Testing second-order perturbation theory for a cosine potential between two walls

(a) A particle on 0 < θ < π, with ψ = 0 at both ends, has H = −d²/dθ² + V with V = 6 cos θ + cos 2θ (ħ²/2m = 1). E₀ is its lowest energy. Let C be the energy through second order in P = V. First order is too high and the second-order term is negative, which suggests E₀ ≥ C. Prove or refute this.
(b) As in (a), with V = 6 cos θ + 2 cos 2θ.

Bounds are rounded outwards (lower ones down, upper ones up), and in the proof C is rounded towards E₀. Gaps and percentages come from the rounded numbers as printed.

(a) Writing ψ = f(θ) sin θ turns H into −∇² + V on f, where ∇²f = f″ + 2f′ cot θ, with weight sin²θ, and V gains the constant 1. With c = cos θ ∈ [−1, 1] and the constant 1 included, V = 2c² + 6c.

Without P = 2c² + 6c − 1 the state is φ = 1, at energy 1. Averaging over the normalized measure, ⟨cⁿ⁺²⟩/⟨cⁿ⟩ = (n + 1)/(n + 4) and odd moments vanish, so ⟨c²⟩ = 1/4 and ⟨c⁴⟩ = 1/8. Then the first order is ⟨2c² + 6c − 1⟩ = 1/2 − 1 = −1/2. The correction gφ solves −∇²g = −2c² − 6c + 1/2, and matching powers gives g = −c²/4 − 2c. The second order is
  ⟨g(P + 1/2)⟩ = ⟨−c⁴/2 − 11c³/2 − 95c²/8 + c⟩ = −1/16 − 95/32 = −97/32
so C = 1 − 1/2 − 97/32 = −81/32 < −2.5312.

For real W(θ), integrating ‖f′ + Wf‖² by parts gives H = A†A + U, with A = d/dθ + W and U = V + div W − W², where div W = W′ + 2W cot θ. As A†A ≥ 0, E₀ ≥ inf U, and a number lies under U if the difference can be written with no negative term. With W = a sin θ, U = (a² + 2)c² + (3a + 6)c − a², and inf U is largest near a = −1.00. For W = −sin θ,
  div W = −3c and W² = 1 − c²
  U = 3c² + 3c − 1
  U + 7/4 = 3c² + 3c + 3/4 = 3(c + 1/2)² ≥ 0
so E₀ ≥ −7/4 = −1.75. That exceeds C, so the claim is true here.

Upper bound. The mean energy of any trial state is at least E₀. Take f = 1 − c, so that f′ = sin θ. Averaging over the normalized measure, ⟨cⁿ⁺²⟩/⟨cⁿ⟩ = (n + 1)/(n + 4) and odd moments vanish, so ⟨c²⟩ = 1/4 and ⟨c⁴⟩ = 1/8. Then
  norm = ⟨c² − 2c + 1⟩ = 1/4 + 1 = 5/4
  kinetic = ⟨−c² + 1⟩ = −1/4 + 1 = 3/4
  potential = ⟨2c⁴ + 2c³ − 10c² + 6c⟩ = 1/4 − 5/2 = −9/4
and E₀ ≤ (3/4 − 9/4)/(5/4) = −6/5 = −1.2.

A more flexible state does better. Take f = 1 − 3c/2 + 3c²/4, so that f′ = (3/2 − 3c/2) sin θ. With ⟨c⁶⟩ = 5/64 as well,
  norm = ⟨9c⁴/16 − 9c³/4 + 15c²/4 − 3c + 1⟩ = 9/128 + 15/16 + 1 = 257/128
  kinetic = ⟨−9c⁴/4 + 9c³/2 − 9c/2 + 9/4⟩ = −9/32 + 9/4 = 63/32
  potential = ⟨9c⁶/8 − 9c⁵/8 − 6c⁴ + 33c³/2 − 16c² + 6c⟩ = 45/512 − 3/4 − 4 = −2387/512
and E₀ ≤ (63/32 − 2387/512)/(257/128) = −1379/1028 < −1.3414.

So −1.7500 ≤ E₀ ≤ −1.3414, a gap of 11% of the zero-point energy (3.65). Numerically (uncertified) E₀ ≈ −1.34587. On the same scale the lower bound misses it by 11%, and the upper bounds −1.2000 and −1.3414 by 4.0% and 0.12%. C = −2.53125 lies below the numerical E₀ by 32% of that scale.

(b) With c = cos θ ∈ [−1, 1] and the constant 1 included, V = 4c² + 6c − 1.

Without P = 4c² + 6c − 2 the state is φ = 1, at energy 1. Averaging over the normalized measure, ⟨cⁿ⁺²⟩/⟨cⁿ⟩ = (n + 1)/(n + 4) and odd moments vanish, so ⟨c²⟩ = 1/4 and ⟨c⁴⟩ = 1/8. Then the first order is ⟨4c² + 6c − 2⟩ = 1 − 2 = −1. The correction gφ solves −∇²g = −4c² − 6c + 1, and matching powers gives g = −c²/2 − 2c. The second order is
  ⟨g(P + 1)⟩ = ⟨−2c⁴ − 11c³ − 23c²/2 + 2c⟩ = −1/4 − 23/8 = −25/8
so C = 1 − 1 − 25/8 = −25/8 = −3.125.

With W = a sin θ, U = (a² + 4)c² + (3a + 6)c − a² − 1, and inf U is largest near a = −0.746. For W = −sin θ,
  div W = −3c and W² = 1 − c²
  U = 5c² + 3c − 2
  U + 5/2 = 5c² + 3c + 1/2 = 5(c + 3/10)² + 1/20 ≥ 0
so E₀ ≥ −5/2 = −2.5. That exceeds C, so the claim is true here.

Upper bound. Take f = 1 − c, so that f′ = sin θ. Averaging over the normalized measure, ⟨cⁿ⁺²⟩/⟨cⁿ⟩ = (n + 1)/(n + 4) and odd moments vanish, so ⟨c²⟩ = 1/4 and ⟨c⁴⟩ = 1/8. Then
  norm = ⟨c² − 2c + 1⟩ = 1/4 + 1 = 5/4
  kinetic = ⟨−c² + 1⟩ = −1/4 + 1 = 3/4
  potential = ⟨4c⁴ − 2c³ − 9c² + 8c − 1⟩ = 1/2 − 9/4 − 1 = −11/4
and E₀ ≤ (3/4 − 11/4)/(5/4) = −8/5 = −1.6.

A more flexible state does better. Take f = 1 − 4c/3 + c²/3, so that f′ = (4/3 − 2c/3) sin θ. With ⟨c⁶⟩ = 5/64 as well,
  norm = ⟨c⁴/9 − 8c³/9 + 22c²/9 − 8c/3 + 1⟩ = 1/72 + 11/18 + 1 = 13/8
  kinetic = ⟨−4c⁴/9 + 16c³/9 − 4c²/3 − 16c/9 + 16/9⟩ = −1/18 − 1/3 + 16/9 = 25/18
  potential = ⟨4c⁶/9 − 26c⁵/9 + 13c⁴/3 + 44c³/9 − 130c²/9 + 26c/3 − 1⟩ = 5/144 + 13/24 − 65/18 − 1 = −581/144
and E₀ ≤ (25/18 − 581/144)/(13/8) = −127/78 < −1.628.

So −2.500 ≤ E₀ ≤ −1.628, a gap of 33% of the zero-point energy (2.61). Numerically (uncertified) E₀ ≈ −1.6428. On the same scale the lower bound misses it by 33%, and the upper bounds −1.600 and −1.628 by 1.6% and 0.57%. C = −3.125 lies below the numerical E₀ by 57% of that scale.